The magnetization curve of a spin-(½, 2, ½, ½) Heisenberg strip with four sites, two triangles and one square per cell

Each cell n ∈ ℤ has spins aₙ, bₙ, cₙ and dₙ of lengths ½, 2, ½ and ½ (ħ = 1), and

H = H₀ − h Sᶻ_total, with H₀ = Σₙ [aₙ·bₙ + bₙ·dₙ + aₙ·cₙ + cₙ·dₙ + bₙ·cₙ + bₙ·aₙ₊₁ + dₙ·bₙ₊₁].

Bound M, the ground state's Sᶻ per cell, for h ≥ 0.

Bounds on energies, M and h are rounded outwards (lower ones down, upper ones up). Widths come from the printed bounds.

Let e(h) be the ground-state energy per cell. At h = 3.6, the translates of

K = a₂·b₂ + b₂·d₂ + a₂·c₂ + c₂·d₂ + b₂·c₂ + b₂·a₃ + d₁·b₂ − 2 aᶻ₂ − 1.6 aᶻ₃ − 3.6 bᶻ₂ − 3.6 cᶻ₂ − 1.5 dᶻ₁ − 2.1 dᶻ₂

add up to H. The lowest sectors of K begin at −9.937 for total Sᶻ = ½ (31 states), −10.1324 for 3/2 (26), −9.885 for 5/2 (16) and −8.933 for 7/2 (6). So e(3.6) ≥ −10.133.

Below, L ≤ e comes in the same way from clusters of up to nine spins, with optimized weights. These are separate certificates, which are not printed, and L(3.6) = −10.018 improves on the bound from K. A matrix-product state with ⟨H₀⟩ ≤ ε and magnetization m (both rounded safely) gives e ≤ U = ε − hm, rounded up. Reversing all spins shows that M ≥ 0 for h > 0. A ground state at h is a trial state at h′, so (h′ − h)M ≤ U(h) − L(h′), and the best h′ on each side gives the last column. A cluster certificate proves M = 3.5 for h > 6.501.

h | ε | m | U | L | proved M
0 | −5.7853 | 0.5 | −5.7853 | −5.934 | within ±0.62
0.6 | −5.7853 | 0.5 | −6.0853 | −6.206 | 0.25 to 0.74
1.2 | −5.6327 | 0.631 | −6.3899 | −6.529 | 0.37 to 1.45
1.8 | −4.454 | 1.5 | −7.154 | −7.254 | 1.04 to 1.57
2.4 | −4.454 | 1.5 | −8.054 | −8.135 | 1.33 to 1.64
3 | −4.454 | 1.5 | −8.954 | −9.037 | 1.41 to 1.78
3.6 | −3.6398 | 1.7369 | −9.8926 | −10.018 | 1.46 to 2.11
4.2 | −2.3362 | 2.0715 | −11.0365 | −11.154 | 1.69 to 2.42
4.8 | −0.8657 | 2.3983 | −12.3775 | −12.488 | 2.03 to 2.73
5.4 | 0.7818 | 2.7211 | −13.9121 | −14.01 | 2.37 to 3.01
6 | 2.649 | 3.0487 | −15.6432 | −15.717 | 2.72 to 3.27
6.6 | 5.5 | 3.5 | −17.6 | −17.6 | 3.5

The trial states stay at m ≈ 1/2 (1/7 of saturation) from h = 0 to 0.6, but with U − L up to 0.1487 there, M is held only loosely. The trial state at h = 0 has, averaged over n, ⟨aᶻₙ⟩ = −0.324, ⟨bᶻₙ⟩ = 1.432, ⟨cᶻₙ⟩ = −0.284, ⟨dᶻₙ⟩ = −0.324, ⟨aₙ·bₙ⟩ = −1.136, ⟨bₙ·dₙ⟩ = −1.136, ⟨aₙ·cₙ⟩ = 0.210, ⟨cₙ·dₙ⟩ = 0.210, ⟨bₙ·cₙ⟩ = −1.477, ⟨bₙ·aₙ₊₁⟩ = −1.229 and ⟨dₙ·bₙ₊₁⟩ = −1.229.

The trial states stay at m ≈ 3/2 (3/7 of saturation) from h = 1.8 to 3, but with U − L up to 0.1 there, M is held only loosely. The trial state at h = 1.8 has, averaged over n, ⟨aᶻₙ⟩ = −0.378, ⟨bᶻₙ⟩ = 1.776, ⟨cᶻₙ⟩ = 0.481, ⟨dᶻₙ⟩ = −0.378, ⟨aₙ·bₙ⟩ = −1.175, ⟨bₙ·dₙ⟩ = −1.175, ⟨aₙ·cₙ⟩ = −0.272, ⟨cₙ·dₙ⟩ = −0.272, ⟨bₙ·cₙ⟩ = 0.890, ⟨bₙ·aₙ₊₁⟩ = −1.225 and ⟨dₙ·bₙ₊₁⟩ = −1.225.

At h = 2.4, the rows 1.8 and 3.6 give (−7.254 + 8.054)/0.6 ≤ M ≤ (−8.054 + 10.018)/1.2. That interval depends on the cluster (a run of sites in the order a₁, b₁, c₁, d₁, a₂, …) as follows. The row d₁…a₃ beats the −10.133 of K on the same cluster, because K has simple weights in place of the optimal ones.

best of up to three clusters of each length, by the sum of both L | L(1.8) | L(3.6) | M(2.4) | width, as a part of saturation | time
d₁…a₃ | −7.574 | −10.13001 | 0.80 to 1.74 | 27% | 0.1 s
a₁…c₂ | −7.37 | −10.324 | 1.14 to 1.90 | 22% | 0.5 s
b₁…a₃ | −7.28 | −10.023 | 1.29 to 1.65 | 10% | 1 s
first table (up to 9 spins) | −7.254 | −10.018 | 1.33 to 1.64 | 8.9% | 4 s

The rounded table can't prove an exactly flat plateau, but it limits how wide one can be. A state of magnetization M has ⟨H₀⟩ ≥ L + hM for every row of the first table. To be a ground state it must lie at or below every trial energy, which is possible only between the fields listed here for chosen values of M.

M | ⟨H₀⟩ ≥ | lowest h | highest h
1/2 | −5.906 | 0 | (−4.454 + 5.906)/(1.5 − 0.5) ≤ 1.46
3/2 | −4.535 | (−4.535 + 5.6327)/(1.5 − 0.631) ≥ 1.26 | (−3.6398 + 4.535)/(1.7369 − 1.5) ≤ 3.78
5/2 | −0.488 | (−0.488 + 2.3362)/(2.5 − 2.0715) ≥ 4.31 | (2.649 + 0.488)/(3.0487 − 2.5) ≤ 5.72